A one-dimensional complex ABC with contact forces

The real line holds one particle A of mass 1 and charge −1, one particle B of mass 1 and charge 1 and one particle C of mass 1 and charge 4. H = Σpᵢ²/2mᵢ + Σgᵢⱼδ(xᵢ − xⱼ) over three pairs (ħ = 1), with the charges' products g(AB) = −1, g(AC) = −4 and g(BC) = 4. Is ABC stable, and where is the bottom E of its spectrum?

Decimal bounds are rounded outwards (lower ones down, upper ones up). Percentages come from the printed bounds.

A pair of reduced mass μ has the cusp exp(−κ|x|), with κ = −μg: κ(AB) = 1 × 1/2 = 1/2, κ(AC) = 4 × 1/2 = 2 and κ(BC) = −4 × 1/2 = −2. So AB is bound at −½ × 1/2 × 1 = −1/4 and AC is bound at −½ × 2 × 4 = −4.

Hall–Post: the internal kinetic energy is the sum of the pairs' relative ones with weights (mᵢ + mⱼ)/3, and each weight divides that pair's energy. Dropping the BC repulsion leaves E ≥ −(1/4)/(2/3) − 4/(2/3) = −51/8 = −6.37500.

Barta: E is at least the least Hψ/ψ of any positive ψ. The product ψ of the three cusps cancels every δ, and decays in each gap at the rate a = Σκ of the pairs spanning it. With vᵢ = −∂ᵢ ln ψ/mᵢ, the three orderings up to reflection have
ordering | a | v | Hψ/ψ = −Σ½mv²
ABC | 5/2, 0 | −5/2, 5/2, 0 | −25/8 − 25/8 = −25/4
ACB | 5/2, −3/2 | −5/2, 4, −3/2 | −25/8 − 8 − 9/8 = −49/4
BAC | −3/2, 0 | 3/2, −3/2, 0 | −9/8 − 9/8 = −9/4
The least value, in ACB, proves E ≥ −49/4 = −12.25000. The rate between B and AC is −3/2, so ψ is not normalizable and is no trial state.

The v need not be a gradient. Squaring ∂ᵢ + mᵢvᵢ proves E ≥ −max Σ½mv² whenever the separation speeds of two neighbours, before and after their exchange, add up to at least −2g: 2 for AB, 8 for AC and −8 for BC. The optimum rounds to this, with v reversed and negated in mirror images.
ordering | v | Σ½mv²
ABC | −2, 2, 0 | 4
ACB | −2, 2, 0 | 4
BAC | 0, −2, 2 | 4
In ACB, for instance, AC has 4 + 4 = 8 with CAB and CB has −2 − 2 = −4 with ABC. Hence E ≥ −4.

For an upper bound, let the rate in a gap depend freely on the two groups that it separates: a = 2 for A–BC, 0.01 for B–AC and 2 for C–AB.
ordering | probability, rounded to sum to 1 | v | Σ½mv² | contacts Σga
ABC | 0.0024 | −2, 0, 2 | 4.000 | −2 + 8 = 6
ACB | 0.4988 | −2, 1.99, 0.01 | 3.980 | −8 + 0.04 = −7.96
BAC | 0.4988 | −0.01, −1.99, 2 | 3.980 | −0.01 − 8 = −8.01
The unrounded entries give E ≤ −3.96997, and sums of 3, 8 and 24 such functions give −3.99948, −3.99960 and −3.99970 (0.53 s).

Against E ≤ −4, the energy of separated fragments, relative gaps are 59% for Hall–Post, 206% for Barta and 0% for the unrounded v, whose bound is −4 (9 ms). Dropping the BC repulsion lowers that to −4.326.

Thresholds are −4 for B + AC, −1/4 for C + AB and 0 for A + BC. The lower bound equals a threshold, so E = −4 exactly and nothing is bound below it.